Moment hierarchy for a Kitaev–Heisenberg-type model on a three-coordinated hexagonal net, K = (−1, −1), J = −0.1

Spins 1/2 with Pauli matrices σ = (X, Y, Z) sit on an infinite three-coordinated hexagonal net. Its 3D cell has six sites (A1 to A6), and A4(0,0,1) is A4 shifted by (0,0,1) cells. Each cell's nine bonds form two symmetry classes:
class 1, K₁ = −1: x-bond A1–A6; y-bond A2–A3; z-bond A4–A5 (making dimers)
class 2, K₂ = −1: x-bonds A2–A4(0,0,1), A3–A5(0,−1,1); y-bonds A1–A4, A5–A6(1,1,0); z-bonds A1–A2, A3–A6(1,0,0) (making chains)
H = Σ K σᵞᵢσᵞⱼ + J Σ σᵢ·σⱼ counts each bond once, with J = −0.1. Here γ is the bond's own axis. Bound the ground-state energy per site, e.

Bounds and proved ranges are rounded outwards (lower ends down, upper ends up). Gaps and percentages come from the printed numbers.

Let k₁, k₂ be the means of ⟨σᵞσᵞ⟩ over each class and c₁, c₂ those of ⟨σ·σ⟩ over each class. Then e = −0.5 k₁ − k₂ − 0.05 c₁ − 0.1 c₂. A symmetry that permutes the bonds' axes permutes X, Y and Z with them, by a rotation that includes time reversal if the permutation is odd. One bond is diagonal in Bell states, with levels 1.3, 0.9, −1.1, −1.1. Term by term, e ≥ −(3/2) × 1.1 = −1.6500.

Any state bounds e from above. These repeat a unit along the given cell vectors, perhaps with commuting or disjoint gates on top, so that interval arithmetic can evaluate them on the infinite lattice.
optimized unit | repeated by | e ≤
six unentangled spins | (1,0,0) (0,1,0) (0,0,1) | −0.65 + 10⁻⁶
six spins with 9 commuting gates exp(−iθSᶻSᶻ), one a bond, in local axes | (1,0,0) (0,1,0) (0,0,1) | −0.8397
one 12-site cluster | (1,0,0) (0,1,0) (0,0,2) | −0.8240
one 12-site cluster joined by three 4-site gates | (1,1,−1) (1,0,0) (0,1,1) | −0.8559

The matrix ⟨P†Q⟩ over any list of operators is positive semidefinite in every state. A ground state averaged over symmetries keeps its energy, so entries can be equated under translations and 12 point operations, and many vanish or coincide by spin symmetries and time reversal. Optimizing over the remaining entries, or moments, is a semidefinite program, whose dual certificate is verified in interval arithmetic. The list is centred on A1, with 1 included, and reach is the sum of an operator's sites' distances from the centre, in bonds. For example, with A1, A6, A4, A2 as sites 0 to 3, the matrix's real part includes
P \ Q | X₀ | X₁ | X₂ | iZ₀Y₂ | iZ₀Y₃
X₀ | 1 | k₁ | ⟨X₀X₂⟩ | k₂ | ⟨X₀X₂⟩
X₁ | k₁ | 1 | ⟨X₁X₂⟩ | 0 | 0
X₂ | ⟨X₀X₂⟩ | ⟨X₁X₂⟩ | 1 | −⟨X₀X₂⟩ | 0
iZ₀Y₂ | k₂ | 0 | −⟨X₀X₂⟩ | 1 | ⟨Y₂Y₃⟩
iZ₀Y₃ | ⟨X₀X₂⟩ | 0 | 0 | ⟨Y₂Y₃⟩ | 1

rung | operators added (how many) | moments | e ≥ | relative gap to −0.8559 | uncertified k₁, k₂, c₁, c₂ | seconds
1 | X, Y, Z to reach 1 (12); H's own bond strings to reach 1 (9) | 9 | −1.0048 | 17% | 0.58, 0.58, 0.93, 0.93 | <0.1
2 | X, Y, Z to reach 3 (66); H's own bond strings to reach 5 (63) | 474 | −1.0048 | 17% | 0.58, 0.58, 0.93, 0.93 | 0.2
3 | other Pauli strings on bonds to reach 3 (54) | 590 | −0.9619 | 12% | 0.57, 0.57, 0.71, 0.71 | 0.2
4 | products of spins two steps apart to reach 2 (81) | 1249 | −0.9577 | 12% | 0.57, 0.57, 0.65, 0.65 | 1
5 | three-spin products to reach 2 (81) | 1375 | −0.9268 | 8.3% | 0.55, 0.55, 0.70, 0.70 | 2
6 | H's own bond strings to reach 7 (135); other Pauli strings on bonds to reach 5 (126); three-spin products to reach 3 (243) | 3619 | −0.9084 | 6.1% | 0.53, 0.53, 0.72, 0.72 | 17
Three-spin products live on connected triples.

Starting from rung 5's −0.9268, each group of operators is either dropped or extended by one shell, and the extensions' gains were used to choose rung 6:
operators | e ≥ if dropped | next reach (how many) | moments | e ≥ if extended
X, Y, Z | −0.9277 | 4 (126) | 2129 | −0.9267
H's own bond strings | −0.9576 | 7 (135) | 2442 | −0.9172
other Pauli strings on bonds | −0.9277 | 5 (126) | 2090 | −0.9170
products of spins two steps apart | −0.9293 | not run | – | –
three-spin products | −0.9577 | 3 (243) | 1837 | −0.9152
Of the extensions that were run, that of three-spin products gains most, 0.0116 or 16% of that rung's gap. Adding other Pauli strings on bonds gained 0.0429 at first, but only 0.0009 of that is lost by dropping them now.

Rung 6 raises the −1.6500 found by hand to −0.9084, with a separate certificate that isn't printed. So −0.9084 ≤ e ≤ −0.8559, which is 0.2059 to 0.2584 below the unentangled state's −0.65. Diagonalizing 12 sites with periods (1,0,0) (0,1,0) (0,0,2) gives an uncertified −0.9328, which the lower bound rules out for the infinite lattice. Minimizing and maximizing a mean under rung 5 and e ≤ −0.8559 bounds it too.
symmetry-averaged mean | rung 6, uncertified | best trial state | proved range
k₁ | 0.534 | 0.489 | 0.194 to 0.817
k₂ | 0.533 | 0.495 | 0.346 to 0.657
c₁ | 0.722 | 0.773 | not run
c₂ | 0.721 | 0.775 | 0.189 to 0.954

At other values of J, rung 5 and a state with commuting gates, its repeating unit and angles chosen afresh for each row, give these bounds, beside the rung's uncertified means:
J | e ≥ | e ≤ | relative gap | k₁ | k₂ | c₁ | c₂
−0.7 | −1.6963 | −1.6513 | 2.7% | 0.48 | 0.48 | 0.93 | 0.93
−0.5 | −1.4226 | −1.3702 | 3.8% | 0.50 | 0.50 | 0.90 | 0.90
−0.3 | −1.1616 | −1.0975 | 5.8% | 0.52 | 0.52 | 0.84 | 0.84
0.1 | −0.7630 | −0.6966 | 9.5% | 0.54 | 0.54 | 0.36 | 0.36
0.3 | −0.7064 | −0.6889 | 2.5% | 0.48 | 0.48 | 0.03 | 0.02
0.7 | −0.9398 | −0.8887 | 5.7% | −0.10 | −0.08 | −1.04 | −1.00